Magnetization steps of spins 1/2 on a polyhedron of 8 triangles and 6 quadrilaterals

All 12 sites have spin s = 1/2. H = Σ J Sᵢ·Sⱼ over 24 bonds:
J = 1 on the path 1–2–…–12, 1–9, 1–10, 2–12, 3–6, 3–9, 3–12, 4–12, 5–11, 6–9, 6–11, 7–11, 8–10, 10–12
Bound the lowest energy E(S) of each total spin. With M the total Sᶻ, which M are provably the ground state's in H − hM?

Bounds on E(S) are rounded outwards (lower ones down, upper ones up). Gaps, steps and percentages come from the printed numbers.

The polarized state has E(6) = 24×0.25 = 6. A magnon Σ uᵢS⁻ᵢ lowers this by ε if εuᵢ = Σⱼ J sⱼ(uᵢ − uⱼ). Here Σⱼ J sⱼ is 1.5 on {1,2,4,5,7,8} and 2.5 on {3,6,9,10,11,12}, which leads to ε(ε − 3/2)²(ε − 2)³(ε − 7/2)²(ε² − 4ε + 5/2)² = 0. The largest ε is 3.5 (2-fold). Magnons are bosons whose hard cores and SᶻSᶻ repulsion (J > 0) only raise the energy, so E(6 − k) ≥ 6 − 3.5k, and ε is the saturation field. A mode with this ε has u = 1 on {3,11} and −1 on {6,12}, and 0 elsewhere.

For S = 4, split H − 3.25M into solvable pieces, whose minima add up to a lower bound. S(A) sums the spins on the sites A, and a ⊗ b → c gives the sizes of two spins and of their sum. M′ is a piece's own M:
  S₁·S₂ − M′ is least at 1/2 ⊗ 1/2 → 0: −0.75 − 1×0 = −0.75; likewise S₄·S₅ and S₇·S₈
  0.5 S₃·S(2,4) − 0.75M′ is least at 1/2 ⊗ 1 → 1/2: 0.5×(−1) − 0.75×(1/2) = −0.875; likewise S₆·S(5,7), S₉·S(1,8), S₁₀·S(1,8), S₁₁·S(5,7) and S₁₂·S(2,4)
  0.25 S(1,9,10)² − 0.75M′ is least at spin 1/2: 0.25×0.75 − 0.75×(1/2) = −0.1875; likewise S(2,3,12)², S(3,4,12)², S(5,6,11)², S(6,7,11)² and S(8,9,10)²
  0.5 S(3,6,9)² − M′ is least at spin 1/2: 0.5×0.75 − 1×(1/2) = −0.125; likewise S(10,11,12)²
Bonds in several pieces get their full J: 2×0.5 = 1 on 1–9, 3–12 (and bonds equivalent by symmetry). The pieces' fields total 1 + 3×0.75 = 3.25 on every site. Subtract the squares' s(s+1) terms, 5.625. The sum is −3×0.75 − 6×0.875 − 6×0.1875 − 2×0.125 − 5.625 = −14.5, so at M = S, E(S) ≥ −14.5 + 3.25S.

A moment bound minimizes ⟨H⟩ requiring only ⟨O†O⟩ ≥ 0 for spin polynomials O of a given degree (at degree 3, scalars and vectors on connected sites), and that S² acts as S(S+1) in the moments used. From degree 2 it also uses two facts about a sector's lowest state: ⟨[H, Sᵢ·Sⱼ×Sₖ]⟩ = 0, and ⟨[O, [H, O]]⟩ ≥ 0 for O = Σ c Sᵢ·Sⱼ. At S = 4 the sizes are 10 (<0.1 s), 162 (0.1 s) and 835 (0.9 s) moments. Certified bounds on E(S), with the pieces retuned for each S:
S | multiplets | magnons ≥ | pieces ≥ | degree 1 ≥ | degree 2 ≥ | degree 3 ≥ | trial ≤
5 | 11 | 2.500 | 2.250 | −2.902 | 2.343 | 2.499 | 2.500
4 | 54 | −1.000 | −1.500 | −5.484 | −0.820 | −0.720 | −0.717
3 | 154 | −4.500 | −4.750 | −7.550 | −3.143 | −2.985 | −2.840
2 | 275 | −8.000 | −7.000 | −9.099 | −4.866 | −4.713 | −4.412
1 | 297 | −11.500 | −7.500 | −10.131 | −6.024 | −5.859 | −5.664
0 | 132 | −15.000 | −7.500 | −10.648 | −6.495 | −6.397 | −6.389

Relative to the spectrum's width, about 6 + 6.389 = 12.389, the worst gaps to the trial energies are 70% for magnons (at S = 0), 21% for pieces (at S = 2), 44% for degree 1 (at S = 5), 3.7% for degree 2 (at S = 2) and 2.4% for degree 3 (at S = 2).

M = S is lowest wherever its trial energy − hS is below the lower bound − hS′ of every other spin S′. That proves these steps below saturation:
  M = 0 between h = 0 and −5.859 + 6.389 = 0.53
  M = 1 between h = −5.664 + 6.397 = 0.733 and −4.713 + 5.664 = 0.951
  M = 3 between h = −2.84 + 4.713 = 1.873 and −0.72 + 2.84 = 2.12
  M = 4 between h = −0.717 + 2.985 = 2.268 and 2.5 + 0.717 = 3.217
  M = 5 between h = 2.5 + 0.72 = 3.22 and 6 − 2.5 = 3.5
The widest of these, at 2/3 of the full M, spans 27% of the saturation field. The table leaves M = 2 undecided.